A rank-one comparison for the transverse-field Ising model on a graph of five sites and seven bonds

Each site has a spin ½ with Pauli matrices X, Y, Z, and a string is a product of these. Enclose the lowest eigenvalue E₀ of
  (a) H = Z₁Z₂ + 2Z₁Z₃ + 2Z₁Z₄ + Z₂Z₅ + Z₃Z₄ + 2Z₃Z₅ + 2Z₄Z₅ − 4X₁ − 3X₂ − 3X₃ − 3X₄ − 4X₅
  (b) H = 2Z₁Z₂ + 2Z₁Z₃ + 2Z₁Z₄ + 2Z₂Z₅ + 2Z₃Z₄ + 2Z₃Z₅ + 2Z₄Z₅ − 3X₁ − 3X₂ − 3X₃ − 3X₄ − 3X₅
  (c) H = −2Z₁Z₂ − 2Z₁Z₃ − 2Z₁Z₄ − 2Z₂Z₅ − 2Z₃Z₄ − 2Z₃Z₅ − 2Z₄Z₅ − 2X₁ − 2X₂ − 3X₃ − 3X₄ − 2X₅

Bounds, including intermediate ones, are rounded outwards (lower ones down, upper ones up). Percentages come from the rounded numbers as printed.

(a) Write H = T + V, with T the field. Flipping all spins changes neither. In the Z basis and in binary order from all up, with the first spin kept up, V = 11, 1, 1, −1, 1, −1, −5, 1, 7, 1, −3, −1, −3, −1, −9, 1. Adding the two minima gives E₀ ≥ −17 − 9 = −26.

By Perron–Frobenius the ground state is even under that flip, and an even excitation of T's ground state φ reverses at least two X's. In the even sector, T's lowest level is −17 and its next is Δ = 2(3 + 3) = 12 higher, so there T ≥ −5 − 12|φ⟩⟨φ|. With D = V + 13.65, this gives H + 18.65 ≥ D − Δ|φ⟩⟨φ|. As D is positive, the right side is nonnegative just when ⟨φ|D⁻¹|φ⟩ ≤ 1/Δ, and φ weights all configurations equally. Counting equal values of V together, 16⟨φ|D⁻¹|φ⟩ is
  1/4.65 + 1/8.65 + 2/10.65 + 4/12.65 + 6/14.65 + 1/20.65 + 1/24.65 ≤ 1.3333 ≤ 16/12,
which proves E₀ ≥ −18.65.

For an upper bound, start from the state with X₁ = X₂ = X₃ = X₄ = X₅ = 1. With c = cos θ and s = sin θ, U = exp(iθG/2) has U†PU = cP + i·sPG if P anticommutes with G. Apply U in turn for
  G = Z₁Y₄, c₁ = 24/25, s₁ = −7/25
  G = Z₄Y₅, c₂ = 24/25, s₂ = −7/25
  G = Y₃Z₅, c₃ = 24/25, s₃ = −7/25
  G = Y₁Z₃, c₄ = 24/25, s₄ = −7/25
Only products of the fixed strings have nonzero means in the starting state, so ⟨Z₁Z₂⟩ = ⟨Z₂Z₅⟩ = 0, ⟨Z₁Z₃⟩ = s₁s₂s₃c₄ + c₁s₄ = −113232/390625, ⟨Z₁Z₄⟩ = s₁c₄ + c₁s₂s₃s₄ = −113232/390625, ⟨Z₃Z₄⟩ = s₂s₃ = 49/625, ⟨Z₃Z₅⟩ = s₃ = −7/25, ⟨Z₄Z₅⟩ = s₂ = −7/25, ⟨X₁⟩ = c₁c₄ − s₁s₂s₃s₄ = 357599/390625, ⟨X₂⟩ = 1, ⟨X₃⟩ = c₃c₄ = 576/625, ⟨X₄⟩ = c₁c₂ = 576/625, ⟨X₅⟩ = c₂c₃ = 576/625. This gives ⟨H⟩ = 2·(−113232/390625) + 2·(−113232/390625) + 49/625 + 2·(−7/25) + 2·(−7/25) − 4·(357599/390625) − 3 − 3·(576/625) − 3·(576/625) − 4·(576/625) ≤ −18.0789.

Hence −18.65 ≤ E₀ ≤ −18.0789, a gap of 53% of the trial energy's depth below the lowest level of the field alone (at −17). Numerically (uncertified) E₀ ≈ −18.2989, so the lower bound has 61% of the slack.

(b) Now V = 14, 2, 2, −2, 2, −2, −2, 2, 6, 2, −6, −2, −6, −2, −10, 2. Adding the two minima gives E₀ ≥ −15 − 10 = −25.

In the even sector, T's lowest level is −15 and its next is Δ = 2(3 + 3) = 12 higher, so there T ≥ −3 − 12|φ⟩⟨φ|. With D = V + 14.3, this gives H + 17.3 ≥ D − Δ|φ⟩⟨φ|. Then 16⟨φ|D⁻¹|φ⟩ is
  1/4.3 + 2/8.3 + 5/12.3 + 6/16.3 + 1/20.3 + 1/28.3 ≤ 1.3328 ≤ 16/12,
which proves E₀ ≥ −17.3.

For an upper bound, start from the state with X₁ = X₂ = X₃ = X₄ = X₅ = 1. Apply U in turn for
  G = Y₃Z₅, c₁ = 24/25, s₁ = −7/25
  G = Y₂Z₅, c₂ = 24/25, s₂ = −7/25
  G = Y₁Z₂, c₃ = 12/13, s₃ = −5/13
  G = Z₁Y₄, c₄ = 12/13, s₄ = −5/13
Then ⟨Z₁Z₂⟩ = s₃ = −5/13, ⟨Z₁Z₃⟩ = s₁s₂s₃ = −49/1625, ⟨Z₁Z₄⟩ = s₄ = −5/13, ⟨Z₂Z₅⟩ = s₂ = −7/25, ⟨Z₃Z₄⟩ = s₁s₂s₃s₄ = 49/4225, ⟨Z₃Z₅⟩ = s₁ = −7/25, ⟨Z₄Z₅⟩ = s₂s₃s₄ = −7/169, ⟨X₁⟩ = c₃c₄ = 144/169, ⟨X₂⟩ = c₂c₃ = 288/325, ⟨X₃⟩ = c₁ = 24/25, ⟨X₄⟩ = c₄ = 12/13, ⟨X₅⟩ = c₁c₂ = 576/625. This gives ⟨H⟩ = 2·(−5/13) + 2·(−49/1625) + 2·(−5/13) + 2·(−7/25) + 2·(49/4225) + 2·(−7/25) + 2·(−7/169) − 3·(144/169) − 3·(288/325) − 3·(24/25) − 3·(12/13) − 3·(576/625) ≤ −16.4071.

Hence −17.3 ≤ E₀ ≤ −16.4071, a gap of 63% of the trial energy's depth below the lowest level of the field alone (at −15). Numerically E₀ ≈ −17.1584, so the upper bound has 84% of the slack.

(c) Now V = −14, −2, −2, 2, −2, 2, 2, −2, −6, −2, 6, 2, 6, 2, 10, −2. Adding the two minima gives E₀ ≥ −12 − 14 = −26.

In the even sector, T's lowest level is −12 and its next is Δ = 2(2 + 2) = 8 higher, so there T ≥ −4 − 8|φ⟩⟨φ|. With D = V + 15.01, this gives H + 19.01 ≥ D − Δ|φ⟩⟨φ|. Then 16⟨φ|D⁻¹|φ⟩ is
  1/1.01 + 1/9.01 + 6/13.01 + 5/17.01 + 2/21.01 + 1/25.01 ≤ 1.9914 ≤ 16/8,
which proves E₀ ≥ −19.01.

For an upper bound, take these blocks side by side (unnormalized, with Z = 1 on ↑):
  5|↑⟩ + |↓⟩ on site 1, with ⟨X₁⟩ = 5/13, ⟨Z₁⟩ = 12/13
  4|↑⟩ + |↓⟩ on site 2, with ⟨X₂⟩ = 8/17, ⟨Z₂⟩ = 15/17
  4|↑⟩ + |↓⟩ on site 3, with ⟨X₃⟩ = 8/17, ⟨Z₃⟩ = 15/17
  4|↑⟩ + |↓⟩ on site 4, with ⟨X₄⟩ = 8/17, ⟨Z₄⟩ = 15/17
  5|↑⟩ + |↓⟩ on site 5, with ⟨X₅⟩ = 5/13, ⟨Z₅⟩ = 12/13
A term's mean is the product of its parts' means in the blocks. This gives ⟨H⟩ = −2·(12/13)·(15/17) − 2·(12/13)·(15/17) − 2·(12/13)·(15/17) − 2·(15/17)·(12/13) − 2·(15/17)·(15/17) − 2·(15/17)·(12/13) − 2·(15/17)·(12/13) − 2·(5/13) − 2·(8/17) − 3·(8/17) − 3·(8/17) − 2·(5/13) ≤ −16.6340.

Hence −19.01 ≤ E₀ ≤ −16.6340, a gap of 51% of the trial energy's depth below the lowest level of the field alone (at −12). Numerically E₀ ≈ −16.8964, so the lower bound has 89% of the slack.